Quantum Max Cut on a tree with 10 vertices

On 10 qubits, hᵢⱼ = (1 − SWAPᵢⱼ)/2 projects on a singlet. Bound the top eigenvalue λ of Σ hᵢⱼ over the 9 edges 1–2, 2–3, 3–4, 4–5, 4–8, 5–6, 7–8, 8–9, 9–10.

Bounds are rounded outwards (lower ones down, upper ones up). Percentages come from the printed bounds, and the share of λ that the matching achieves is rounded down.

Any state's score bounds λ from below. A maximum cut, {1,3,5,8,10} | {2,4,6,7,9}, takes every edge, and scores 9/2 as a product state. Singlets on the matching 1–2, 3–4, 5–6, 7–8, 9–10 leave 1/4 on the other edges, and score 5 + 4/4 = 6.

From above, a star of d edges has Σh ≤ (d+1)/2, so the positive parts of 2⟨h⟩ − 1 form a fractional matching. Its dual, yᵢ + yⱼ ≥ 1 with y = 1 on {1,3,5,8,9} (0 elsewhere), gives λ ≤ (9 + 5)/2 = 7.

Squares of Hermitian operators are nonnegative, and expand by h² = h and {hᵢⱼ, hᵢₖ} = (hᵢⱼ + hᵢₖ − hⱼₖ)/2.
  (4 − 3h₁,₂ − 2h₂,₃)² = 16 − 12h₁,₂ − 9h₂,₃ − 3h₁,₃, weight 79
  (4 − 2h₂,₃ − 3h₃,₄)² = 16 − 9h₂,₃ − 12h₃,₄ − 3h₂,₄, weight 26
  (8 − 6h₃,₄ − 3(h₄,₅ + h₄,₈))² = 64 − 42h₃,₄ − 25.5(h₄,₅ + h₄,₈) − 9(h₃,₅ + h₃,₈) − 4.5h₅,₈, weight 15
  (5 − 2h₄,₅ − 4h₅,₆)² = 25 − 12h₄,₅ − 20h₅,₆ − 4h₄,₆, weight 47
  (8 − 3h₄,₈ − 6h₇,₈ − 2h₈,₉)² = 64 − 27h₄,₈ − 45h₇,₈ − 19h₈,₉ − 9h₄,₇ − 3h₄,₉ − 6h₇,₉, weight 21
  (5 − 2h₈,₉ − 4h₉,₁₀)² = 25 − 12h₈,₉ − 20h₉,₁₀ − 4h₈,₁₀, weight 46
The weighted sum is ≥ 0, with constant 79×16 + 26×16 + 15×64 + 47×25 + 21×64 + 46×25 = 6309. Dropping non-edges, each coefficient of −h should reach 948:
  1–2: 79×12 = 948
  2–3: 79×9 + 26×9 = 945, short by 3
  3–4: 26×12 + 15×42 = 942, short by 6
  4–5: 15×25.5 + 47×12 = 946.5, short by 1.5
  4–8: 15×25.5 + 21×27 = 949.5
  5–6: 47×20 = 940, short by 8
  7–8: 21×45 = 945, short by 3
  8–9: 21×19 + 46×12 = 951
  9–10: 46×20 = 920, short by 28
Since h ≤ 1, λ ≤ (6309 + 49.5)/948 < 6.7073.

Diagonalization certifies 6.46992 ≤ λ ≤ 6.46993. Measured from the lower end, the stars are 8.2% off and these squares 3.7%. At level k of a hierarchy, a semidefinite program finds the best sum of squares of degree-k polynomials in Paulis or swaps:
  Pauli level 1 (45 moments): λ ≤ 9.0001, 39% off
  swap level 1 (675 moments, 0.2 s): λ ≤ 6.4833, 0.21% off
  Pauli level 2 (675 moments, 0.4 s): λ ≤ 6.4714, 0.023% off
  swap level 1 plus products of two edges (1124 moments, 0.8 s): λ ≤ 6.46994, <0.001% off

Uncertified ⟨h⟩ at swap level 1 (in brackets, the top eigenstate): 0.89 (0.91) on 1–2, 0.56 (0.54) on 2–3, 0.81 (0.81) on 3–4, 0.51 (0.51) on 4–5, 0.51 (0.49) on 4–8, 0.92 (0.92) on 5–6, 0.87 (0.88) on 7–8, 0.49 (0.48) on 8–9, 0.93 (0.94) on 9–10.

Total spin 5 scores 0. For each lower total spin S, the top eigenvalue, and its bound from swap level 1 with ⟨hS²⟩ = S(S+1)⟨h⟩ imposed:
  S = 4, irrep [9,1], dimension 10 − 1 = 9: 2.376; bound 2.376
  S = 3, irrep [8,2], dimension 45 − 10 = 35: 3.985; bound 4.133
  S = 2, irrep [7,3], dimension 120 − 45 = 75: 5.320; bound 5.522
  S = 1, irrep [6,4], dimension 210 − 120 = 90: 6.060; bound 6.256
  S = 0, irrep [5,5], dimension 252 − 210 = 42: 6.470; bound 6.481
Only S = 0 has a bound reaching λ.

By the printed squares alone, the matching achieves 6/6.7073 ≥ 89.4% of λ.